The spin of four strongly repelling electrons on a six-dot piece of the triangular lattice

The dots, with one orbital each, lie on a triangular grid:

   1   2
 3   4   5
   6

The nine nearest-neighbour bonds are 1–2, 3–4–5, 1–3, 1–4, 2–4, 2–5, 3–6 and 4–6. The Hamiltonian is H = −t Σ hᵢⱼ + U Σ nᵢ↑nᵢ↓, where hᵢⱼ = Σσ (c†ᵢσ cⱼσ + h.c.) hops along a bond. Here t = −1, so energies are in units of |t|.

This finite Hubbard model holds four electrons, and E(S) is its lowest energy with total spin S. Which spin does the ground state have at large U, and from which U on can that be proved?

Each U that suffices for the proof is rounded up, as are bounds marked ≤, and any U up to which a trial state wins is rounded down. Ratios and percentages come from the printed numbers.

The one-electron levels are −1.80853, −1.52660, −1, 0.11239, 1 and 3.22274. The fully polarized state fills the lowest four, for an energy of −4.2227 at any U. Let T be the hopping, P project on states with no doubly occupied dot, and Q = 1 − P. At U = ∞ only PTP is left.

S | multiplets in P | in Q | lowest of T | lowest of PTP
0 | 30 | 75 | −6.6703 | −3.72685
1 | 45 | 60 | −6.1437 | −4.14650
2 | 15 | 0 | −4.2227 | −4.22274

The quintet wins at U = ∞, and since that state feels no repulsion, its energy E* ≈ −4.22274 is an upper bound at every U. For another spin, let γ be the height of PTP above E*, and κ the depth of T below E*, so that Q(H − E*)Q ≥ U − κ. With B = QTP, the Schur complement shows that this spin lies above E* once U > κ + ‖B(PTP − E*)⁻¹B†‖, and more crudely once U > κ + ‖B‖²/γ. For S = 1 the crude value is about 1.9210 + 15.234/0.07624. Keeping all of QHQ gives the exact U at which the spin passes E*. Each value is rounded up and verified (0.04 s in all), and covers every larger U.

S | κ | γ | ‖B‖² | U that suffices: crude | with the resolvent | with all of QHQ
0 | 2.4476 | 0.49589 | 19.067 | 40.9 | 13.7 | 9.03
1 | 1.9210 | 0.07624 | 15.234 | 202 | 64.7 | 60.9

So the ground state is a quintet for every U ≥ 60.9. The crude test asks for 3.3 times that, and the resolvent for 1.06 times. Trial states show where full polarization fails. Moving the top electron to the lowest orbital with its spin reversed gains 1.9209, and costs U times the double occupancy Σ⟨nᵢ↑⟩⟨nᵢ↓⟩ = 0.355×0.320 + 2×0.573×0.090 + 0.645×0.180 + 2×0.427×0.160 ≈ 0.469. A Gutzwiller factor g on the doubly occupied amplitudes trades one for the other.

g | ⟨T⟩ − E* ≤ | double occupancy ≤ | beats E* for U <
1 | −1.9209 | 0.46934 | 4.09
0.7 | −1.7654 | 0.30235 | 5.83
0.5 | −1.4140 | 0.18108 | 7.80
0.3 | −0.7971 | 0.07374 | 10.80
0.2 | −0.3904 | 0.03417 | 11.42
0.1 | 0.0670 | 0.00877 | never

The best state with one reversed spin beats E* up to U = 60.8. The threshold for full polarization therefore lies between 60.8 and 60.9. The table's best Gutzwiller state gets to 19% of the latter. Uncertified values of E(S) − E*, for the spins that depend on U, are:

U | S = 0 | S = 1
2 | −1.230 | −1.203
5 | −0.417 | −0.683
10 | 0.055 | −0.355
20 | 0.301 | −0.150
50 | 0.422 | −0.016
100 | 0.459 | 0.030
200 | 0.478 | 0.053

Other electron numbers N < 6 go the same way.

N | E* | other S | κ | γ | ‖B‖² | U with the resolvent | with all of QHQ
2 | −3.3351 (S = 1) | 0 | 0.2820 | 0.2222 | 13.92 | 6.71 | 3.09
3 | −4.3351 (S = 3/2) | 1/2 | 0.8086 | 0.2137 | 14.84 | 11.7 | 8.06
5 | −3.2227 (S = 5/2) | 1/2 | 4.4476 | 0.1786 | 19.65 | 43.3 | 37.6
5 | the same | 3/2 | 2.8086 | 0.0756 | 14.54 | 51.1 | 47